Electrons at fillings 2/9, 3/8 and 5/7 of graphene's N = 1 Landau level, above a metal gate

Spin-polarized electrons on the infinite plane are confined to graphene's N = 1 Landau level, with ν particles per flux quantum. Lengths are in magnetic lengths ℓ, and energies in e²/ℓ. A metal plane at distance 0.6 gives each charge an opposite image. The pair potential is v(r) = 1/r − 1/√(r² + 1.44), with transform v̂(k) = 2π(1 − exp(−1.2k))/k. The level's form factor is F = 1 − (1/4)x, with x = k². We bound ε, the least interaction energy per particle less the uniform mean field, in this projected model.

Bounds are rounded outwards: lower ones and their terms down, and upper ones (the trial states' energies) up. Gaps and percentages come from the printed numbers.

The guiding centres Rⱼ have a structure factor s = ⟨|Σⱼ exp(ik·Rⱼ)|²⟩/N ≥ 0, averaged over angles and without the mean density's peak. Write x = k² and [f] = ∫s f exp(−x/2) dx. A particle has on average aₘ = 2ν − 2(−1)ᵐ + [Lₘ] ≥ 0 partners of relative angular momentum m, with Laguerre's Lₘ(x). The statistics make aₘ = 0 for even m. Pairs of holes can't be negative in number either, so aₘ ≥ 8 − 4/ν for odd m. With U = (1 − (1/4)x)² v̂/(4π), ε = ε₀ + [U]/2, where ε₀ = −½∫U exp(−x/2) dx = −0.18357, rounded down. Since s ≥ 0, any W ≤ U has [W] ≤ [U]. A certificate is a W whose moment the constraints bound from below. Interval arithmetic proves each inequality for all x > 0.

Those are the pair constraints. For three-fermion operators O, ⟨O†O + OO†⟩ ≥ 0 gives matrix conditions on the same unknowns. T2 is for a pair with odd m and a hole with angular momentum j about it, up to some m + j. Its diagonal is aₘ/4 + [ψ] ≥ 1, where ψ = 2(i!/(i + l)!) xˡ Lᵢ⁽ˡ⁾(x)² exp(−x/2), i = min(m, j) and l = |m − j|. T1 is for three particles, up to some total angular momentum, and starts with 3a₁ + a₃ ≥ 16 − 16/(3ν).

ν = 2/9.
W = 0.2092L₀ + 0.0932L₁ + 0.0415L₂ + 0.0075L₃ = 0.3514 − 0.1987x + 0.064x²/2 − 0.0075x³/6 ≤ U

x | 0.5 | 1 | 1.9 | 4 | 7.7 | 10 | 15
U | 0.3096 | 0.1965 | 0.0809 | 0 | 0.1487 | 0.3478 | 0.9670
W | 0.2599 | 0.1835 | 0.0808 | −0.0114 | 0.1480 | 0.3144 | 0.3522

So [W] = 0.3 − 0.7028ν + 0.0932a₁ + 0.0075a₃, and ε ≥ −0.18357 + 0.07191 = −0.11166.

ν = 3/8.
W = 0.1852L₀ + 0.0787L₁ + 0.0353L₂ + 0.0052L₃ = 0.3044 − 0.1649x + 0.0509x²/2 − 0.0052x³/6 ≤ U

x | 0.5 | 1 | 2 | 2.7 | 4 | 8 | 15
U | 0.3096 | 0.1965 | 0.0722 | 0.0277 | 0 | 0.1708 | 0.9670
W | 0.2282 | 0.1641 | 0.0695 | 0.0276 | −0.0035 | 0.1703 | 0.6322

So [W] ≥ 0.05414 + 0.0631a₁ + 0.0052(3a₁ + a₃ − 16/9), and ε ≥ −0.18357 + 0.02707 = −0.15650.

ν = 5/7.
W = 0.197L₀ + 0.0856L₁ + 0.0378L₂ + 0.0058L₃ = 0.3262 − 0.1786x + 0.0552x²/2 − 0.0058x³/6 ≤ U

x | 0.5 | 1 | 2.2 | 4 | 8.5 | 15
U | 0.3096 | 0.1965 | 0.0567 | 0 | 0.2105 | 0.9670
W | 0.2437 | 0.1742 | 0.0566 | −0.0085 | 0.2085 | 0.5947

So [W] = 0.04016 + 0.0856(a₁ − 12/5) + 0.0058(a₃ − 12/5), and ε ≥ −0.18357 + 0.02008 = −0.16349.

Upper bounds come from Hartree–Fock states. Uniform occupation gives νε₀, and each density wave adds its direct energy less its exchange. Each crystal starts as named and is iterated towards self-consistency, which changes its pattern where marked. One crystal that converged poorly, and one with nearly the same aₘ as another, are left out.

State | ν = 2/9 | ν = 3/8 | ν = 5/7
uniform occupation | −0.0407 | −0.0688 | −0.1311
stripes | −0.0871 (period 4.3) | −0.1181 (period 3.9) | −0.1509 (period 4.1)
triangular Wigner crystal | −0.1015 | −0.1299 | −0.1570 (of holes)
triangular crystal of 2-particle bubbles | −0.0939 (relaxed to a honeycomb) | −0.1051 | −0.1408 (of holes)

Optimized lower bounds follow, first from the pair constraints up to a given m, and last with one group of them left out.

Constraints | ν = 2/9 | ν = 3/8 | ν = 5/7 | Time
s ≥ 0 alone | −0.1836 | −0.1836 | −0.1836 | –
m ≤ 1 | −0.1572 | −0.1774 | −0.1770 | 0.02 s
m ≤ 3 | −0.1116 | −0.1601 | −0.1634 | 0.03 s
m ≤ 5 | −0.1083 | −0.1581 | −0.1631 | 0.04 s
m ≤ 7 | −0.1081 | −0.1581 | −0.1629 | 0.04 s
m ≤ 11 | −0.1080 | −0.1572 | −0.1629 | 0.07 s
m ≤ 15 | −0.1079 | −0.1571 | −0.1628 | 0.09 s
m ≤ 19 | −0.1079 | −0.1571 | −0.1628 | 0.1 s
pairs and T1 to 15 | −0.1079 | −0.1556 | −0.1628 | 0.2 s
pairs and T2 to 4 | −0.1079 | −0.1571 | −0.1628 | 0.1 s
pairs and T2 to 10 | −0.1076 | −0.1519 | −0.1616 | 0.4 s
pairs and T1 to 15 and T2 to 16 | −0.1068 | −0.1517 | −0.1613 | 0.8 s
m ≤ 19 without the statistics' zeros | −0.1080 | −0.1597 | −0.1630 | –
m ≤ 19 without aₘ ≥ 0 | −0.1772 | −0.1784 | −0.1628 | –
m ≤ 19 without hole pairs | – | – | −0.1812 | –

With gaps relative to the best trial state's gain over uniform occupation:
At ν = 2/9, −0.1068 ≤ ε ≤ −0.1015 (8.7%); T1 and T2 close 17% of the gap that pairs leave.
At ν = 3/8, −0.1517 ≤ ε ≤ −0.1299 (36%); T1 and T2 close 20% of the gap that pairs leave.
At ν = 5/7, −0.1613 ≤ ε ≤ −0.1570 (17%); T1 and T2 close 26% of the gap that pairs leave.

The first amplitudes at the relaxations' optima are uncertified, and 0 means under 0.0005.

m | 1 | 3 | 5 | 7
pseudopotential Vₘ | 0.129 | 0.0285 | 0.0107 | 0.00593
ν = 2/9: aₘ with pair constraints | 0 | 0 | 0 | 3.39
with T1 and T2 | 0 | 0 | 1.07 | 1.18
in the best trial state | 0.03 | 0.31 | 1.03 | 1.63
ν = 3/8: aₘ with pair constraints | 0 | 1.37 | 4.63 | 0.56
with T1 and T2 | 0 | 2.38 | 2.21 | 1.20
in the best trial state | 0.46 | 1.80 | 2.13 | 1.34
ν = 5/7: aₘ with pair constraints | 2.40 | 2.40 | 3.49 | 3.83
with T1 and T2 | 2.40 | 2.60 | 3.49 | 2.96
in the best trial state | 2.45 | 2.76 | 3.12 | 3.10